21 spin-polarized electrons on Haldane's sphere at 2l = 44 with V₁ and V₃ repulsion

N = 21 spin-polarized electrons share the 45 orbitals of one Landau level on a sphere, a finite shell with l = 22. That is the value 2l = (7/3) N − 5 of Jain's ν = 3/7 state. With n_m the number of pairs of angular momentum 2l − m (m odd), and Haldane's pseudopotentials V_m as coefficients,
H = n₁ + 0.5 n₃.
Bound the ground-state energy E.

Bounds are rounded outwards (lower ones down, upper ones up), and the certificate's constant down. Gaps come from the printed numbers.

The 22 numbers n_m ≥ 0 sum to 210. Spread evenly over the pair states they give 27.26, the mean energy of all 3.8×10¹² states. The occupations 110000001111111100000000000111111111000000011 of the L_z orbitals give E ≤ 20.36. An unrestricted determinant (0.9 s) gives E ≤ 20.08. Gaps to the best upper bound are given as shares of the 7.18 gained below that mean.

Minimizing ⟨H⟩ over mean n_m, under conditions that every state obeys, bounds E from below. The rank-k density multipole has the square G_k = 21 + 2 Σ R_k(m) n_m ≥ 0, where the 6j symbol in R_k(m) = 45(−1)^m{22 22 44−m; 22 22 k} makes it a polynomial in x = (44 − m)(45 − m)/1012 − 1: R₁ = x, R₂ = (3036 x² + 3 x − 1012)/2021.
The G_k with k ≤ 3 leave the bound at the trivial 0.
With G₁, …, G₄ alone, the minimum 5.28 has n₁ ≈ 5.29, n₅ ≈ 80.78, n₁₉ ≈ 98.19, n₂₁ ≈ 3.63 and n₄₃ ≈ 22.11, where R₄ ≈ 0.058, −0.357, −0.029, −0.211, 0.980 and G₁ = G₂ = G₃ = G₄ = 0. Dually, with rounded multipliers, every V_m ≥ 0.1095 + 0.3953 R₁ + 0.5632 R₂ + 0.5030 R₃ + 0.2266 R₄, and Σ R_k n_m ≥ −10.5, so E ≥ 210·0.1095 − 10.5·1.6881 ≥ 5.26.
With G₁, …, G₅ alone, the minimum 9.58 has n₁ ≈ 9.59, n₅ ≈ 67.87, n₁₅ ≈ 46.61, n₁₇ ≈ 38.21, n₃₁ ≈ 42.85 and n₃₃ ≈ 4.87, where R₅ ≈ −0.186, −0.024, −0.235, −0.342, 0.371, 0.213 and G₁ = G₂ = G₃ = G₄ = G₅ = 0. Dually, again with rounded multipliers, every V_m ≥ 0.1388 + 0.3991 R₁ + 0.5385 R₂ + 0.5004 R₃ + 0.3142 R₄ + 0.1133 R₅, so E ≥ 210·0.1388 − 10.5·1.8655 ≥ 9.56.
With G₁, …, G₆ alone, the minimum 9.67 has n₁ ≈ 9.67, n₅ ≈ 67.53, n₁₅ ≈ 52.40, n₁₇ ≈ 30.73, n₂₉ ≈ 14.69, n₃₁ ≈ 32.44 and n₄₃ ≈ 2.55, where R₆ ≈ −0.356, 0.274, −0.202, 0.020, −0.313, −0.414, 0.958 and G₁ = G₂ = G₃ = G₄ = G₅ = G₆ = 0.
With G₁, …, G₁₀ alone, the minimum 10.44 has n₁ ≈ 10.44, n₅ ≈ 63.59, n₁₁ ≈ 8.27, n₁₃ ≈ 31.35, n₁₇ ≈ 0.978, n₁₉ ≈ 54.69, n₃₁ ≈ 22.51, n₃₃ ≈ 16.36 and n₄₃ ≈ 1.80, where R₁₀ ≈ −0.339, −0.286, −0.053, −0.253, 0.211, 0.219, 0.268, −0.014, 0.891 and G₁ = G₂ = G₃ = G₄ = G₅ = G₈ = G₉ = G₁₀ = 0.
Each row gives the bound, and the multipole that its minimum violates most, both from unrounded n_m.
conditions | E ≥ | gap | worst multipole | time
G_k, k ≤ 3 | 0.00 | 280% | G₄ = −116 | 2 ms
G_k, k ≤ 4 | 5.28 | 206% | G₅ = −92 | 3 ms
G_k, k ≤ 5 | 9.58 | 146% | G₉ = −55 | 5 ms
G_k, k ≤ 6 | 9.67 | 145% | G₉ = −68 | 5 ms
G_k, k ≤ 8 | 9.67 | 145% | G₉ = −68 | 7 ms
G_k, k ≤ 10 | 10.44 | 134% | G₁₁ = −57 | 9 ms
G_k, k ≤ 12 | 11.81 | 115% | G₁₉ = −32 | 20 ms
G_k, k ≤ 16 | 11.81 | 115% | G₁₉ = −32 | 60 ms
G_k, k ≤ 20 | 12.43 | 107% | G₂₁ = −14 | 0.1 s
G_k, k ≤ 28 | 12.55 | 105% | G₃₆ = −2.7 | 0.1 s
G_k, k ≤ 44 | 12.55 | 105% | all ≥ 0 | 0.4 s

A rounded certificate for the full linear program subtracts
0.237 G₁ + 0.2842 G₂ + 0.2335 G₃ + 0.1273 G₄ + 0.0361 G₅ + 0.0286 G₈ + 0.0514 G₉ + 0.0504 G₁₀ + 0.0307 G₁₁ + 0.0056 G₁₇ + 0.0312 G₁₈ + 0.0426 G₁₉ + 0.0333 G₂₀ + 0.0189 G₂₁ + 0.0028 G₂₆ + 0.0024 G₃₆
from H, leaving the constant −25.53600 and pair energies ≥ 0.18122. So E ≥ 210·0.18122 − 25.53600 ≥ 12.52. The best trial state's excess of 7.56 over that sits, by unrounded values, in G₃ (15%), G₄ (12%), G₂ (10%), G₁₀ (9%), G₉ (9%) and G₁₉ (6%), with the other 39% in smaller terms. The unrounded certificate, which isn't printed, proves the stronger 12.55.

For cubic O, O†O + OO† has no three-body part, so it constrains the n_m too. Its positivity for O = a†a†a† (T1: 61 blocks up to 8×8, 0.3 s) gives 15.94 (gap 58%). Adding O = a†a†a (T2: 65 blocks up to 22×22, 0.8 s) gives 16.90 (gap 44%). In all, 16.90 ≤ E ≤ 20.08, with the lower bound from the run with T2, whose own certificate isn't printed.

The mean n_m for m ≤ 19 at each optimum, and the structure factor from all the unrounded n_m (uncertified):
m | x | spread evenly | linear program | + T1, T2 | best trial
1 | 0.87 | 18.45 | 12.56 | 12.10 | 12.66
3 | 0.70 | 17.61 | 0 | 9.60 | 14.83
5 | 0.54 | 16.76 | 46.63 | 30.82 | 20.69
7 | 0.39 | 15.91 | 13.45 | 17.46 | 20.97
9 | 0.25 | 15.06 | 16.82 | 14.82 | 15.23
11 | 0.11 | 14.21 | 9.67 | 11.66 | 11.72
13 | −0.02 | 13.36 | 0 | 8.80 | 10.83
15 | −0.14 | 12.52 | 12.22 | 10.43 | 10.79
17 | −0.25 | 11.67 | 9.56 | 14.15 | 11.66
19 | −0.36 | 10.82 | 24.47 | 13.92 | 13.04
G_k/21 for k = 1, …, 12, linear program: 0, 0, 0, 0, 0, 3.40, 1.11, 0, 0, 0, 0, 0.16.
+ T1, T2: 0.01, 0.05, 0.11, 0.20, 0.40, 2.08, 0.91, 0.51, 0.33, 0.34, 0.45, 0.67.
Best trial: 0.05, 0.13, 0.23, 0.33, 0.41, 1.77, 0.52, 0.56, 0.60, 0.66, 0.65, 0.83.

Adding ⟨H⟩ ≤ 20.08 and extremizing each quantity proves that every ground state has 5.38 ≤ ⟨n₁⟩ ≤ 17.01, 5.82 ≤ ⟨n₃⟩ ≤ 29.40, 3.38 ≤ ⟨G₆⟩ ≤ 54.52 and G₁ ≤ 14.9. As L(L + 1) = 506 G₁, its angular momentum is L ≤ 86, out of a possible 252.